Bounds on ground-state correlations in the spinless t–V model on a chain with hexagons and five sites per cell at n = 1/2

Spinless fermions move on an infinite one-dimensional lattice with sites A, B, C, D and E in each cell. Each cell's bonds, with the far end's cell offset in brackets, are of three types:
  α: A–B, B–C
  β: C–E, E–A(1)
  γ: D–E, E–D(1)
Coordination numbers are 2 for A, B, C and D, and 4 for E.

  H = Σ_bonds [−t T_ij + V q_i q_j],

with T_ij = c†_i c_j + h.c. and q_i = n_i − ½. Here t = 1 and V = 3. There are n = 1/2 fermions per site, or 5/2 per cell, and e is the ground-state energy per site. What can be proved about ⟨q(A0) q(B0)⟩ and ⟨T(A0,B0)⟩ and about other local means, in any ground state averaged over the translations and point symmetries of H? Sites are named by position, so B1 is site B of cell 1.

Bounds and proved ranges are rounded outwards (lower ends down, upper ends up), and a tiny safety margin can shift even round values. Percentages and ratios come from the printed numbers.

Averaging also over the particle–hole symmetry changes none of the means bounded here. The state's expectation values (moments) have the given density, and obey four more kinds of constraint. Minimizing and maximizing a mean over all symmetric moments that do so is a semidefinite program, whose dual certifies the range.

Positivity: ⟨O†O⟩ ≥ 0 for every O on one bond, and for all linear combinations of the following. Operators are taken from windows: those of radius 0 to 6, counted in bonds, around the site D0 hold 1, 3, 9, 14, 20, 24 and 30 sites. The largest supplies c_i. That of radius 4 supplies n_i; c†_i c_j; c_i c_j; q_i c_j. Here a pair i, j is a bond. Adjoints are included. Positivity is also imposed for all O on the sites E0 A1 B1 C1 D1 E1. These involve 571 moments and give e ≥ −1.1570.

Energy: a ground state lies below every trial state. Uncorrelated sites, filled at random, have energy 0. A Hartree–Fock state in a quadrupled cell (densities that differ by up to 0.79 on equivalent sites) gives e ≤ −0.9867. Matrix-product states of bond dimension 16 and 100 give e ≤ −1.0222 and −1.0311. Large domains of trial states with densities 2/5 and 3/5 give e ≤ −1.1419. So the moments' energy is held below −1.1419.

Stationarity: ⟨[H, O]⟩ = 0 for every number-conserving O. A search among O of low degree gave 21 independent equations with no new moments, raising the bound to −1.1553.

Stability: the state is a ground state of H − μN for some chemical potential μ, so ⟨O†[H − μN, O]⟩ ≥ 0. This is imposed for linear combinations of one-site operators from the window of radius 4. Particle–hole symmetry allows μ = 0, so they may add or remove particles. For Hermitian O it is the sum rule ⟨[O, [H, O]]⟩ ≥ 0:
  O = q(A1) gives ⟨T(A1,B1)⟩ + ⟨T(E0,A1)⟩ ≥ 0.

The table has the proved ranges as constraints are added, and then as some are weakened again.
constraints | ⟨q(A0) q(B0)⟩ | ⟨T(A0,B0)⟩ | seconds
single bonds and energy | −0.2500 to 0.2291 | −1.000 to 1.000 | <0.1
positivity and energy | −0.2246 to −0.1696 | 0.372 to 0.625 | 1
+ stationarity | −0.2093 to −0.1832 | 0.465 to 0.573 | 1
+ stability | −0.2093 to −0.1832 | 0.465 to 0.573 | 1
all four, with the mean-field ceiling −0.9867 | −0.2348 to −0.0865 | 0.126 to 0.657 | 1
no energy ceiling | −0.2431 to −0.0585 | −0.001 to 0.667 | 0.9
no energy ceiling and no stability | −0.2442 to 0.2500 | −0.692 to 0.699 | 0.9
For ⟨q(A0) q(B0)⟩, stationarity narrows the range by 53%. With no ceiling it is 7.1 times as wide, and there stability cuts 63% of the range. For ⟨T(A0,B0)⟩, stationarity narrows the range by 57%. With no ceiling it is 6.2 times as wide, and there stability cuts 52% of the range.

With all constraints, the proved ranges are these, beside uncertified values.
mean | bonds apart | proved range | best trial state | mean field
⟨T(A0,B0)⟩ | 1 | 0.465 to 0.573 | 0.508 | 0.597
⟨T(D0,E0)⟩ | 1 | 0.226 to 0.438 | 0.312 | 0.438
⟨T(C0,E0)⟩ | 1 | 0.211 to 0.387 | 0.287 | 0.391
⟨q(A0) q(B0)⟩ | 1 | −0.2093 to −0.1832 | −0.2020 | −0.1538
⟨q(C0) q(E0)⟩ | 1 | −0.194 to −0.148 | −0.181 | −0.097
⟨q(D0) q(E0)⟩ | 1 | −0.216 to −0.164 | −0.200 | −0.096
⟨q(B0) q(E0)⟩ | 2 | 0.100 to 0.155 | 0.139 | 0.037
⟨q(E0) q(E1)⟩ | 2 | 0.089 to 0.187 | 0.156 | −0.0001
⟨q(A0) q(D0)⟩ | 2 | 0.135 to 0.192 | 0.177 | 0.054
⟨q(A0) q(C0)⟩ | 2 | 0.121 to 0.170 | 0.155 | 0.067
⟨q(C0) q(A1)⟩ | 2 | 0.087 to 0.187 | 0.158 | 0.037
⟨q(C0) q(D1)⟩ | 2 | 0.123 to 0.196 | 0.175 | 0.018
⟨q(D0) q(D1)⟩ | 2 | 0.119 to 0.226 | 0.194 | −0.002

The ranges prove, for instance, ⟨T(A0,B0)⟩ > ⟨T(D0,E0)⟩ and ⟨T(A0,B0)⟩ > ⟨T(C0,E0)⟩. They exclude the mean-field value of 12 of these means. The energy itself is known to 1.2% of the 1.1419 gained over the uncorrelated sites: −1.1553 ≤ e ≤ −1.1419.